Vibrational levels v = 0 to 5 of ⁶³Cu³²S

The ²Π state of ⁶³Cu³²S, not rotating and with electron spin ignored, is modelled in cm⁻¹ on the whole line by

H = −1.558 d²/dx² + V, V = 22910y² − 1200y³ + 3200y⁴ + 1300y⁵ + 500y⁶, y = 1 − e⁻ˣ < 1.

Here x = 1.4(r − 2.103) for a bond length r in Å, and the reduced mass 21.201 u gives the kinetic coefficient K = 1.558. V was fitted to CCSD(T)/def2-TZVPP energies from 1.87 to 2.46 Å (rms error 0.2 cm⁻¹ about its unrounded minimum) and made to keep a single well outside that range; the rounded numbers define H.

Enclose the eigenvalues E₀ < … < E₅. Could a single Morse curve have these 6 levels? All claims are about this model, not about experiment.

Bounds, including derived ones and any figure marked "at least", are rounded outwards (lower ones down, upper ones up). Unless stated otherwise, widths and differences come from the printed numbers.

A lower bound on E₅ from a trial function needs one on E₆ first. The Morse curve M = 23100(y − 0.001)² − 7 lies under V, since V − M ≈ 6.977 + 46.2y − 190y² − 1200y³ + 3200y⁴ + 1300y⁵ + 500y⁶ is never negative for y ≤ 1 (Sturm's theorem). Its levels, 379.0401(v + ½) − 1.558(v + ½)² − 7, are lower bounds by the min–max principle: E₀ ≥ 182.1, E₁ ≥ 558.0, E₂ ≥ 930.8, E₃ ≥ 1300.5, E₄ ≥ 1667.1, E₅ ≥ 2030.5 and E₆ ≥ 2390.9.

As trial functions take φ_v = exp(−(121.34 − v)x − 122e⁻ˣ) L_v^(242.68 − 2v)(244e⁻ˣ), with L a Laguerre polynomial. They are the eigenfunctions of a Morse curve close to 23189(y − 0.00131)², and their mean energies ε and variances σ² are rational. Kato's inequalities, ε − σ²/(β − ε) ≤ E_v ≤ ε + σ²/(ε − α) for E_(v−1) ≤ α < ε < β ≤ E_(v+1), pass each level's best bound so far to its neighbour. Going down, the first step is 2037.4709 − 46.930/(2390.9 − 2037.4709) for E₅. Going up from E₀ ≤ 188.702, the first step is 563.8189 + 20.12/375.1169 for E₁.

v | ε | σ² | lower | upper
0 | 188.7017 | 10.33 | 188.674 | 188.702
1 | 563.8189 | 20.12 | 563.764 | 563.873
2 | 936.2438 | 20.55 | 936.188 | 936.300
3 | 1305.9873 | 20.13 | 1305.932 | 1306.042
4 | 1673.0596 | 26.55 | 1672.986 | 1673.132
5 | 2037.4709 | 46.930 | 2037.338 | 2037.600

Lehmann's method uses all functions at once: if (H − λ)(H − 2390.9) is negative on a j-dimensional space, at least j levels lie between λ and 2390.9, and as at most 6 lie below that, E_(6−j) > λ. Take exp(−(116.34 + k)x − 122e⁻ˣ) for k = 0, …, N − 1, which span φ₀ to φ₅ at N = 6. With Ritz values from above, the widths, in parts per million of the fundamental (375.1 cm⁻¹), are as follows. The first row is the table above, and the others are taken before rounding. Only the first row's time includes optimizing the exponents.

functions | E₀ | E₁ | E₂ | E₃ | E₄ | E₅ | time
one each | 75 | 290 | 300 | 290 | 390 | 700 | 600 ms
N = 6 | 0.0060 | 0.35 | 6.1 | 25 | 74 | 310 | 8 ms
N = 10 | <0.001 | <0.001 | <0.001 | <0.001 | 0.0079 | 3.5 | 10 ms
N = 14 | <0.001 | <0.001 | <0.001 | <0.001 | <0.001 | <0.001 | 20 ms

Combining the same 6 functions divides the width by 13000 for E₀, and by 2.3 for E₅. For v = 2 and 3, ε is provably below E_v (by up to 0.0043), so the mean alone would have been a false upper bound. The best of these enclosures for ⁶³Cu³²S, rounded outwards, are:

v | E_v | E_v − 2E_(v−1) + E_(v−2)
0 | [188.67770, 188.67771] | –
1 | [563.81508, 563.81509] | –
2 | [936.24806, 936.24807] | [−2.70442, −2.70438]
3 | [1305.98867, 1305.98868] | [−2.69239, −2.69235]
4 | [1673.04817, 1673.04818] | [−2.68113, −2.68109]
5 | [2037.43708, 2037.43709] | [−2.67061, −2.67057]

A Morse spectrum has equal second differences, so these levels are not one. Extrapolating it from the lowest three gives 10E₂ − 15E₁ + 6E₀ for v = 5. That lies in [2037.32045, 2037.32076], and is too low by at least 0.11 cm⁻¹.

Gaps and ratios use the printed bounds unless stated. Intermediate decimals and uncertified values are each rounded from full precision.